Sum-rule bounds on the polarizability of fulminic acid

Fulminic acid, HCNO, is linear, in the order H–C–N–O along z. It has C–H = 1.07 Å, C–N = 1.17 Å and N–O = 1.20 Å. Ĥ is the Coulomb Hamiltonian of 10 electrons (12 more are frozen) in 10 orbitals: 7σ² 1π⁴ 2π⁴ of Hartree–Fock (RHF) in aug-cc-pVDZ, and the 5 virtual combinations spanning their coupled response to an electric field along z. Its rounded integrals define a finite-basis problem, not the continuum one. Energies are in Eh, with totals counted from E(RHF) = −167.654 Eh. The Fock levels are 7σ −0.736 (68% on O), 1π −0.679 (52% on N), 2π −0.408 (53% on O), v₁ 0.139, v₂ 0.371 and v₃ 0.547. Percentages are uncertified weights of orbitals on atoms and, below, of vectors in excitations i → a of the RHF determinant (only the largest are listed).

ψ is the lowest of 5068 ¹A₁ states (in C₂v). An excited state n, at ω above it, has strength s = |⟨n|Z|ψ⟩|², where Z sums the electrons' coordinates. Bound α_zz = 2Σs/ω in atomic units, from the sums m_k = Σsωᵏ, which are expectation values in ψ, and a sharp floor under ω. Bounds are rounded outwards. Widths are taken from the printed bounds; other table entries, intermediate steps and diagnostics use unrounded values.

Z takes ψ into 5067 excited ¹A₁ states, as 71% 2π → v₁ and 16% 7σ → v₂. The lowest (96% 2π → v₁) has ω ≥ Δ = 0.264. Both ψ and Δ come from an untimed diagonalization, and are then verified. The sums are m₀ = 9.01911, m₁ = 4.55666, m₂ = 2.87266 and m₃ = 2.52822. Putting every ω at Δ gives Unsöld's α_zz ≤ 2m₀/Δ = 18.038/0.264 ≈ 68.4. The mean is a₁ = m₁/m₀ = 0.50522, so by convexity α_zz ≥ 18.038/0.50522 ≈ 35.7. With the variance b₁² = m₂/m₀ − a₁² ≈ 0.06326, the worst case is a 2×2 matrix with elements a₁, b₁ and a* that has one level at Δ. That needs a* = 0.264 + 0.06326/(0.50522 − 0.264) ≈ 0.526, so α_zz ≤ 18.038/(0.50522 − 0.06326/0.5262) ≈ 46.9. From m₃ the true element is a₂ ≈ 1.382, and 18.038/(0.50522 − 0.06326/1.382) ≈ 39.2 is a lower bound again. In general the sums through m_2k fix k Lanczos steps, and α_zz = 2m₀/(a₁ − b₁²/(a₂ − b₂²/…)). As the derivatives of 1/ω alternate in sign, this is too low when cut off after a_k (Gauss), and too high when closed by the a* that puts a pole at Δ (Radau):
k | a_k | b_k | a* | α_zz ≥ | ≤ | width/middle
1 | 0.5052 | 0.2515 | 0.5262 | 35.7 | 46.9 | 27%
2 | 1.382 | 0.6286 | 0.7255 | 39.2 | 42.0 | 6.9%
3 | 1.712 | 0.8343 | 0.9697 | 40.05 | 40.91 | 2.1%
4 | 2.714 | 0.9886 | 0.8244 | 40.23 | 40.45 | 0.55%
5 | 3.342 | 1.397 | 1.039 | 40.266 | 40.317 | 0.13%
6 | 3.526 | 1.792 | 1.555 | 40.272 | 40.290 | 0.045%
7 | 3.937 | 1.968 | 1.890 | 40.2754 | 40.2825 | 0.018%

The 7 steps take 290 ms. At k = 2, Gauss puts the rounded strengths 8.421 at 0.438 and 0.598 at 1.449, and Radau 2.487 at 0.264, 6.285 at 0.550 and 0.247 at 1.799. The uncertified spectrum's main lines are 6.75 at 0.393 (85% 2π → v₁), 0.560 at 0.584 (66% 1π → v₁) and 1.41 at 0.799 (83% 7σ → v₂). Radau's pole at Δ gives 45% of its bound, but that level is dark. The upper side has 63% of the unrounded slack. The oscillator strengths sum to 2m₁ = 9.11, against 10 active electrons.

For comparison, coupled Hartree–Fock with all electrons and all of aug-cc-pVDZ gives α_zz = 41.3 (uncertified). At a frequency ν < 0.264, 2/ω becomes 1/(ω − ν) + 1/(ω + ν). At k = 7, the ν² coefficient of α_zz lies in [234.56, 235.51], and α_zz(ν) in:
ν | k = 1 | k = 2 | k = 7
0.079 | [36.5, 50.5] | [40.5, 44.4] | [41.799, 41.814]
0.16 | [39.6, 68.1] | [45.1, 55.1] | [47.432, 47.510]
0.24 | [46.1, 217.6] | [55.7, 137.1] | [61.5, 63.0]